A sum of squares for a Kitaev–Γ model on an open chain of six sites

Each site has a spin ½ with Pauli matrices X, Y, Z, and a string is a product of these. Enclose the lowest eigenvalue E₀ of
  H = −Z₁Z₂ − 2X₂X₃ − 2Z₃Z₄ − 2X₄X₅ − Z₅Z₆ − X₁Y₂ − Y₁X₂ + Y₂Z₃ + Z₂Y₃ − X₃Y₄ − Y₃X₄ + Y₄Z₅ + Z₄Y₅ − X₅Y₆ − Y₅X₆

Bounds are rounded outwards (lower ones down, upper ones up). Unless stated otherwise, percentages come from the rounded numbers as printed.

Giving each term its own lowest eigenvalue, E₀ ≥ −18. The aim is to write the energy as a constant plus squares A†A, whose means cannot be negative. H is unchanged by the site permutation (1 6)(2 5)(3 4). Average the ground state over the group that this generates, and write ≃ between operators that then have equal means. Then H ≃ −2Z₁Z₂ − 4X₂X₃ − 2Z₃Z₄ − 2X₁Y₂ − 2Y₁X₂ + 2Y₂Z₃ + 2Z₂Y₃ − 2Y₃X₄. In A†A, two strings with real coefficients leave a cross term only if they commute, and a relative factor i reverses that. Take
  A₁ = 22 − 3Z₃Z₄ − 7X₄X₅ − 4Z₅Z₆ − 5X₃Y₄ + 3Y₄Z₅ + 4Z₄Y₅ − 4X₅Y₆ − 4Y₅X₆
    A₁² = 640 − 132Z₃Z₄ − 284X₄X₅ − 144Z₅Z₆ − 220X₃Y₄ + 76Y₄Z₅ + 134Z₄Y₅ − 144X₅Y₆ − 144Y₅X₆ + 24Z₃Z₄Z₅Z₆ + 30Y₃X₄ − 24Z₃Y₅ + 24Z₃Z₄X₅Y₆ + 24Z₃Z₄Y₅X₆ + 56X₄Y₆ + 40X₃Y₄Z₅Z₆ − 24Y₄Z₆ − 30X₃Z₅ + 40X₃Y₄X₅Y₆ + 40X₃Y₄Y₅X₆ − 32Z₄X₆ ≃ 640 − 132Z₃Z₄ − 284X₂X₃ − 144Z₁Z₂ − 190Y₃X₄ + 76Z₂Y₃ + 134Y₂Z₃ − 144Y₁X₂ − 144X₁Y₂ + 24Z₁Z₂Z₃Z₄ − 24Y₂Z₄ + 24Y₁X₂Z₃Z₄ + 24X₁Y₂Z₃Z₄ + 56Y₁X₃ + 40Z₁Z₂Y₃X₄ − 24Z₁Y₃ − 30Z₂X₄ + 40Y₁X₂Y₃X₄ + 40X₁Y₂Y₃X₄ − 32X₁Z₃
  A₂ = 2 − 2X₁Y₂ + 5Z₂Y₃ + 3iX₁Z₂X₃ + 3iZ₁Y₂X₃ + 4iY₁Z₂Z₃
    A₂†A₂ = 67 − 8X₁Y₂ + 20Z₂Y₃ + 12X₂X₃ − 52Y₁X₃ + 30X₁Z₃ − 18Y₁X₂ + 24Z₁Y₃
  A₃ = 4Z₃Z₄ − 3Z₅Z₆ + 6X₃Y₄ − 3X₅Y₆ − 3Y₅X₆ + 2iY₂X₃X₄ − 2iX₂Y₃Z₄ + 4iZ₂Z₃Y₄
    A₃†A₃ = 103 − 24Z₃Z₄Z₅Z₆ + 48Y₃X₄ − 24Z₃Z₄X₅Y₆ − 24Z₃Z₄Y₅X₆ − 16X₂X₃ + 32Z₂X₄ − 36X₃Y₄Z₅Z₆ + 18Y₅X₆ + 18X₅Y₆ − 36X₃Y₄X₅Y₆ − 36X₃Y₄Y₅X₆ + 24Y₂Z₄ + 48Z₂Y₃ + 18Z₅Z₆ ≃ 103 − 24Z₁Z₂Z₃Z₄ + 48Y₃X₄ − 24Y₁X₂Z₃Z₄ − 24X₁Y₂Z₃Z₄ − 16X₂X₃ + 32Z₂X₄ − 36Z₁Z₂Y₃X₄ + 18X₁Y₂ + 18Y₁X₂ − 36Y₁X₂Y₃X₄ − 36X₁Y₂Y₃X₄ + 24Y₂Z₄ + 48Z₂Y₃ + 18Z₁Z₂
Let W = A₁² + A₂†A₂ + A₃†A₃, and compare it with the energy term by term:
operator | coefficient in W | in 72H
Z₁Z₂ | −144 + 18 = −126 | −144
X₂X₃ | −284 + 12 − 16 = −288 | −288
Z₃Z₄ | −132 | −144
X₁Y₂ | −144 − 8 + 18 = −134 | −144
Y₁X₂ | −144 − 18 + 18 = −144 | −144
Y₂Z₃ | 134 | 144
Z₂Y₃ | 76 + 20 + 48 = 144 | 144
Y₃X₄ | −190 + 48 = −142 | −144
Z₁Z₂Z₃Z₄ | 24 − 24 = 0 | 0
Y₂Z₄ | −24 + 24 = 0 | 0
Y₁X₂Z₃Z₄ | 24 − 24 = 0 | 0
X₁Y₂Z₃Z₄ | 24 − 24 = 0 | 0
Y₁X₃ | 56 − 52 = 4 | 0
Z₁Z₂Y₃X₄ | 40 − 36 = 4 | 0
Z₁Y₃ | −24 + 24 = 0 | 0
Z₂X₄ | −30 + 32 = 2 | 0
Y₁X₂Y₃X₄ | 40 − 36 = 4 | 0
X₁Y₂Y₃X₄ | 40 − 36 = 4 | 0
X₁Z₃ | −32 + 30 = −2 | 0
1 | 640 + 67 + 103 = 810 | 0
So 72H ≃ W − 810 − 18Z₁Z₂ − 12Z₃Z₄ − 10X₁Y₂ + 10Y₂Z₃ − 2Y₃X₄ − 4Y₁X₃ − 4Z₁Z₂Y₃X₄ − 2Z₂X₄ − 4Y₁X₂Y₃X₄ − 4X₁Y₂Y₃X₄ + 2X₁Z₃. As ⟨W⟩ ≥ 0 and no string's mean exceeds 1 in size, E₀ ≥ (−810 − 18 − 12 − 10 − 10 − 2 − 4 − 4 − 2 − 4 − 4 − 2)/72 = −49/4 = −12.25.

For an upper bound, start from the state with Z₁Z₂ = X₁Y₂ = Z₃Z₄ = X₃Y₄ = Z₅Z₆ = X₅Y₆ = 1. With c = cos θ and s = sin θ, U = exp(iθG/2) has U†PU = cP + i·sPG if P anticommutes with G. Apply U in turn for
  G = Z₃Y₄X₅, c₁ = 12/13, s₁ = −5/13
  G = Z₁Y₂X₃, c₂ = 12/13, s₂ = −5/13
  G = Z₄Z₅Y₆, c₃ = 12/13, s₃ = 5/13
  G = Y₂Y₃Y₄, c₄ = 24/25, s₄ = −7/25
Only products of the fixed strings have nonzero means in the starting state, so ⟨Z₁Z₂⟩ = c₂c₄ = 288/325, ⟨X₂X₃⟩ = −s₂ = 5/13, ⟨Z₃Z₄⟩ = c₁c₂ = 144/169, ⟨X₄X₅⟩ = −s₁c₄ = 24/65, ⟨Z₅Z₆⟩ = c₁c₃ = 144/169, ⟨X₁Y₂⟩ = c₂ = 12/13, ⟨Y₁X₂⟩ = c₄ = 24/25, ⟨Y₂Z₃⟩ = c₁c₃s₄ = −1008/4225, ⟨Z₂Y₃⟩ = −c₁s₂c₃s₄ = −1008/10985, ⟨X₃Y₄⟩ = c₁c₃c₄ = 3456/4225, ⟨Y₃X₄⟩ = c₂c₃c₄ = 3456/4225, ⟨Y₄Z₅⟩ = s₁s₃ = −25/169, ⟨Z₄Y₅⟩ = −s₃c₄ = −24/65, ⟨X₅Y₆⟩ = c₃ = 12/13, ⟨Y₅X₆⟩ = c₁ = 12/13. This gives ⟨H⟩ = −288/325 − 2·(5/13) − 2·(144/169) − 2·(24/65) − 144/169 − 12/13 − 24/25 − 1008/4225 − 1008/10985 − 3456/4225 − 3456/4225 − 25/169 − 24/65 − 12/13 − 12/13 ≤ −11.1627.

Hence −12.25 ≤ E₀ ≤ −11.1627, a gap of 9.7% of the trial energy's depth below the spectrum's mean (at 0). Numerically (uncertified) E₀ ≈ −11.6236, so the lower bound has 58% of the slack. Of the unrounded lower bound's slack in the ground state, in shares rounded to add up, the squares in turn hold 17%, 22%, 9%, and the leftover terms 52%.